Hydrogen in a spherical cavity with a harmonic potential: hypervirial bounds

In atomic units, H = −½∇² − 1/r + 0.03125r² acts in the 3D continuum region r < 4, with ψ = 0 at r = 4. Use moments of the density to locate E, the second level with ℓ = 1, and its force on the wall at r = R = 4, meaning −∂E/∂R at fixed potential. Levels are counted within that sector.

Bounds, including intermediate ones, are rounded outwards (lower ones down, upper ones up). Gaps come from the printed numbers.

With r = 4x and e = 32E, u = r × (radial function) obeys −u″ + Qu = eu, where Q = 2/x² − 8/x + 16x². Let ∫u² dx = 1 and w = u′(1)². For g(0) = 0, the commutator with g∂ + ∂g gives ⟨Dg⟩ = g(1)w, where Dg = ½g‴ + 2(e − Q)g′ − Q′g. So
  g = x: w = 2e + 8⟨1/x⟩ − 64⟨x²⟩
  g = x²: w = 4e⟨x⟩ − 4⟨1/x⟩ + 24 − 96⟨x³⟩
  g = x³: w = 6e⟨x²⟩ − 5 + 40⟨x⟩ − 128⟨x⁴⟩
  g = x⁴: w = 8e⟨x³⟩ + 56⟨x²⟩ − 160⟨x⁵⟩
  g = x⁵: w = 10e⟨x⁴⟩ + 14⟨x²⟩ + 72⟨x³⟩ − 192⟨x⁶⟩
  g = x⁶: w = 12e⟨x⁵⟩ + 40⟨x³⟩ + 88⟨x⁴⟩ − 224⟨x⁷⟩
  g = x⁷: w = 14e⟨x⁶⟩ + 81⟨x⁴⟩ + 104⟨x⁵⟩ − 256⟨x⁸⟩
  g = x⁸: w = 16e⟨x⁷⟩ + 140⟨x⁵⟩ + 120⟨x⁶⟩ − 288⟨x⁹⟩
If Dg > 0 inside and g(1) ≤ 0, the two sides have opposite signs, so no level has that e. Dg is linear in e, so checking two energies excludes all between. The windows below are placed knowing the levels, from local-energy bounds.

g = x + x² − 127x³ + 671x⁴ − 1434x⁵ + 1513x⁶ − 787x⁷ + 162x⁸ has g(1) = 0 and
  x·Dg = e(2x + 4x² − 762x³ + 5368x⁴ − 14340x⁵ + 18156x⁶ − 11018x⁷ + 2592x⁸) + 4 + 659x − 5080x² + 17436x³ − 42824x⁴ + 85653x⁵ − 166528x⁶ + 294768x⁷ − 338912x⁸ + 201472x⁹ − 46656x¹⁰.
At e = 20 that is 4 + 699x − 5000x² + 2196x³ + 64536x⁴ − 201147x⁵ + 196592x⁶ + 74408x⁷ − 287072x⁸ + 201472x⁹ − 46656x¹⁰, which stays above 1 on 0 < x < 1, coming closest near x = 0.32.
At e = 23 that is 4 + 705x − 4988x² − 90x³ + 80640x⁴ − 244167x⁵ + 251060x⁶ + 41354x⁷ − 279296x⁸ + 201472x⁹ − 46656x¹⁰, which stays above 0.74 on 0 < x < 1, coming closest near x = 0.68.
This excludes 20 ≤ e ≤ 23.

g = x − 8x² + 124x³ − 1135x⁴ + 4425x⁵ − 8618x⁶ + 8936x⁷ − 4741x⁸ + 1016x⁹ has g(1) = 0 and
  x·Dg = e(2x − 32x² + 744x³ − 9080x⁴ + 44250x⁵ − 103416x⁶ + 125104x⁷ − 75856x⁸ + 18288x⁹) + 40 − 812x + 4960x² − 1674x³ − 25352x⁴ − 50440x⁵ + 447204x⁶ − 1195000x⁷ + 2068608x⁸ − 2287616x⁹ + 1365408x¹⁰ − 325120x¹¹.
At e = 30 that is 40 − 752x + 4000x² + 20646x³ − 297752x⁴ + 1277060x⁵ − 2655276x⁶ + 2558120x⁷ − 207072x⁸ − 1738976x⁹ + 1365408x¹⁰ − 325120x¹¹, which stays above 3.6 on 0 < x < 1, coming closest near x = 0.62.
At e = 35 that is 40 − 742x + 3840x² + 24366x³ − 343152x⁴ + 1498310x⁵ − 3172356x⁶ + 3183640x⁷ − 586352x⁸ − 1647536x⁹ + 1365408x¹⁰ − 325120x¹¹, which stays above 2.4 on 0 < x < 1, coming closest near x = 0.30.
This excludes 30 ≤ e ≤ 35.

Local-energy bounds show that the second level is the only one between e = 35 and 74, with the next Δ ≈ 56.7 higher. For each degree of g, linear programs extend chains of excluded windows inwards from those two values until the steps become small, each aimed part of the way to the known level and checked exactly. On what is left, any g with g(1) = 1 puts w between the extremes of Dg.
degree | new windows | e ≥ | e ≤ | gap/Δ | w ≥ | w ≤ | seconds
4 | 0 | 35 | 74 | 0.69 | – | – | 0.05
6 | 0 | 35 | 74 | 0.69 | – | – | 0.07
8 | 0 | 35 | 74 | 0.69 | – | – | 0.1
10 | 3 | 41 | 74 | 0.58 | – | – | 0.2
12 | 19 | 44.8 | 47.2 | 0.042 | 86.9 | 91.5 | 0.8
14 | 13 | 45.89 | 46.10 | 0.0037 | 88.96 | 89.37 | 0.7
16 | 13 | 45.9686 | 45.9779 | 1.6e-4 | 89.108 | 89.128 | 0.9
The best of these give 1.43651 ≤ E ≤ 1.43681, and the force w/(2R³) = w/128 lies between 0.69615 and 0.69632.

The eigenfunction has e ≈ 45.97, ⟨1/x⟩ ≈ 2.469, ⟨x⟩ ≈ 0.5408 and ⟨x²⟩ ≈ 0.3528 (uncertified), so the first relation reads w ≈ 91.94 + 19.75 − 22.58 ≈ 89.1.